Exact dimer ground states of a spin-½ chain with one dimer per cell

Each cell n ∈ ℤ has spins aₙ and bₙ of length ½ (ħ = 1), in that order. With Tₙ = aₙ + bₙ,

H = D + λV, D = Σₙ 0.5 Tₙ², V = Σₙ [bₙ·Tₙ₊₂ + 2 bₙ·Tₙ₊₁ + aₙ₊₂·Tₙ].

Singlets on these dimers have energy 0. Bracket the range −λ₋ ≤ λ ≤ λ₊ in which no state is lower.

Bounds are rounded outwards (lower ones down, upper ones up). Percentages come from the printed bounds.

If C is a spin, or a sum of spins, outside a dimer of total spin T, and has length at most ℓ, then −r T²/2 ≤ C·T ≤ ℓ T²/2, with r = 1 for ℓ = ½ and ℓ + 1 otherwise, the triplet being the worst case. H ≥ 0 as long as each dimer's term in D pays for its terms in λV.

For λ > 0, the terms of V, grouped by dimer, obey (bₙ₋₂ + bₙ₋₁ + aₙ₊₂)·Tₙ + bₙ₋₁·Tₙ ≥ −(5/2 + 1) Tₙ²/2, so λ₊ ≥ 2/7. H is also the sum of the translates of

0.21 T₁² + 0.14 T₂² + 0.15 T₃² + λ[b₁·T₃ + 1.42 b₁·T₂ + 0.58 b₂·T₃ + a₃·T₁],

which on a₁…b₃ first turns negative at |λ| = 0.3114 for total spin 0, 0.3125 for 1 and 0.4611 for 2 (and no sooner for any other), so λ₊ ≥ 0.311.

Any state with ⟨λV⟩ < 0 wins once |λ| > ⟨D⟩/|⟨V⟩|. Trial states that gained little or nothing are left out. As a product state that repeats every cell, couple b₁ with a₂ to a singlet, so that ⟨b₁·a₂⟩ = −3/4. Per cell this has ⟨D⟩ = 3/4 and ⟨V⟩ = −3/2, so λ₊ ≤ 1/2. The best state of a finite run, with singlets elsewhere, gives λ₊ ≤ 0.4846 on a₁…b₄ (total spin 0), 0.4471 on a₁…b₅ (0) and 0.4259 on a₁…b₆ (0). Matrix-product states of bond dimension χ give λ₊ ≤ 0.5265/1.3471 ≤ 0.3909 (χ = 4), 0.4959/1.3367 ≤ 0.371 (χ = 8) and 0.4654/1.2644 ≤ 0.3681 (χ = 16). The shares printed above for a₁…b₃ are rounded, so its optimized bound below is higher. Sharing each term among its copies in a cluster, equally or optimally, gives these lower bounds on λ₊:

best cluster tried of each length | equal shares | optimized | short of 0.3681 by | time
a₁…b₃ | 0.276 | 0.312 | 15% | 0.03 s
b₁…b₄ | 0.268 | 0.319 | 13% | 0.04 s
b₁…a₅ | 0.275 | 0.331 | 10% | 0.06 s
b₁…b₅ | 0.307 | 0.338 | 8.2% | 0.1 s
b₁…a₆ | 0.299 | 0.342 | 7.1% | 0.3 s
b₁…b₆ | 0.313 | 0.346 | 6.0% | 1 s
a₁…b₆ | 0.322 | 0.349 | 5.2% | 4 s

So 0.349 ≤ λ₊ ≤ 0.3681. The lower bound comes from the row a₁…b₆, and the upper from the state with χ = 16, by separate certificates that are not printed.

For λ < 0, the terms of −V, grouped by dimer, obey −(bₙ₋₂ + bₙ₋₁ + aₙ₊₂)·Tₙ − bₙ₋₁·Tₙ ≥ −(3/2 + 1/2) Tₙ²/2, so λ₋ ≥ 1/2.

As a product state that repeats every cell, point a₁, b₁ up. Per cell this has ⟨D⟩ = 1 and ⟨V⟩ = 2, so λ₋ ≤ 1/2. So λ₋ = 1/2 exactly.